Three electrons in a tilted box with a barrier, in one dimension

Three electrons (ħ = m = 1) move in the continuum between hard walls at x = ±6, in the potential v(x) = 0.05x + 2χ[−0.25, 0.25], where χ is 1 on its interval and 0 elsewhere. They have the softened Coulomb repulsion w(r) = 0.5/√(r² + 0.0625). E is the lowest doublet, and E′ the lowest quartet.

Bounds, including those on w, one-electron levels and Onsager's cost, are rounded outwards (lower ones down, upper ones up). Gaps come from the printed numbers.

The lowest one-electron levels are:
orbital | free wavenumber | energy to first order in v | certified at least
1 | (1/12)π | 0.034 + 0.166 | −0.028
2 | (1/6)π | 0.137 + 0.001 | 0.245
3 | (1/4)π | 0.308 + 0.165 | 0.359
4 | (1/3)π | 0.548 + 0.004 | 0.636
5 | (5/12)π | 0.857 + 0.161 | 0.962
Dropping w gives E ≥ −2 × 0.028 + 0.245 = 0.189, and w ≥ w(12) ≥ 0.041 for each of three pairs raises that to 0.312.

Onsager: w is positive definite, so the three electrons with countercharges 0.5, 0.5 and 0.4 at −4.25, −2 and 2.75 have energy ≥ 0, self-terms included. In place of their repulsion, v gains 0.5w(|x + 4.25|) + 0.5w(|x + 2|) + 0.4w(|x − 2.75|), at a cost of ½(3 + 0.5² + 0.5² + 0.4²)w(0) + 0.25w(2.25) + 0.2w(4.75) + 0.2w(7) ≤ 3.751. The new levels give E ≥ 2 × 0.591 + 0.646 − 3.751 = −1.923, worse than dropping w.

A preliminary trial state gives E ≤ 0.9. Bazley's inequality w ≥ P[P(w + c)⁻¹P]⁻¹P − c holds for any projection P and shift c > 0. If P keeps the orbital products with energy under the cutoff 0.9 + 3c, all others stay at or above 0.9, and a finite matrix gives the bound. Projected singly, the pairs in the orbitals (1,1,2), even or odd under exchange, would trade means for harmonic means:
pair | number | ⟨w⟩ | 1/⟨1/(w + 0.2)⟩ − 0.2
(1,1) even | 1 | 0.642 | 0.432
(1,2) odd | 1.5 | 0.145 − 0.030 ≈ 0.115 | 0.105
(1,2) even | 0.5 | 0.145 + 0.030 ≈ 0.175 | 0.119
First order is about 0.189 + 0.642 + 1.5 × 0.115 + 0.5 × 0.175 ≈ 1.091. The cutoff 1.5 keeps 25 doublets and gives 0.850. The best trial state's main configurations in the first eight orbitals have these uncertified weights.
orbitals | energy | in that matrix's lowest state | in the best trial state
(1,1,2) | −2 × 0.028 + 0.245 = 0.189 | 0.8298 | 0.7610
(1,1,3) | −2 × 0.028 + 0.359 = 0.303 | 0.0832 | 0.0820
(2,3,3) | 0.245 + 2 × 0.359 = 0.963 | 0.0427 | 0.0718
(1,2,5) | −0.028 + 0.245 + 0.962 = 1.179 | 0.0104 | 0.0212
(1,1,4) | −2 × 0.028 + 0.636 = 0.580 | 0.0125 | 0.0134
(2,2,3) | 2 × 0.245 + 0.359 = 0.849 | 0.0082 | 0.0133
(1,2,4) | −0.028 + 0.245 + 0.636 = 0.853 | 0.0047 | 0.0079
all others | – | 0.0085 | 0.0294

Rayleigh–Ritz gives upper bounds, and gaps are relative to w's effect, 0.703.
c | cutoff | states | lower | upper | gap | time
0.2 | 1.5 | 25 | 0.850 | 0.912 | 8.8% | 30 ms
0.5 | 2.4 | 63 | 0.871 | 0.900 | 4.1% | 30 ms
1 | 3.9 | 155 | 0.882 | 0.895 | 1.8% | 40 ms
2 | 6.9 | 396 | 0.8879 | 0.8926 | 0.67% | 90 ms
5 | 15.9 | 1524 | 0.89079 | 0.89173 | 0.13% | 1.3 s
At the fixed cutoff 6.9, c = 0.1 gives 0.8786, c = 1 gives 0.8856, c = 2 gives 0.8879 and c = 2.2 gives only the omitted states' 6.9 − 3 × 2.2 = 0.3. Altogether 0.89079 ≤ E ≤ 0.89173.

The same method encloses the other state.
state | bound without w | main orbitals and weight | lower | upper | minus E
lowest quartet | 0.576 | (1,2,3), 97% | 1.018718 | 1.018791 | [0.126988, 0.128001]

Other repulsions give:
w | E | E′ − E
0.05/√(r² + 0.0625) | [0.27675, 0.27691] | [0.34579, 0.34599]
0.125/√(r² + 0.0625) | [0.39724, 0.39787] | [0.29303, 0.29372]
0.25/√(r² + 0.0625) | [0.5793, 0.5808] | [0.22170, 0.22328]
0.75/√(r² + 0.0625) | [1.1491, 1.1531] | [0.07355, 0.07772]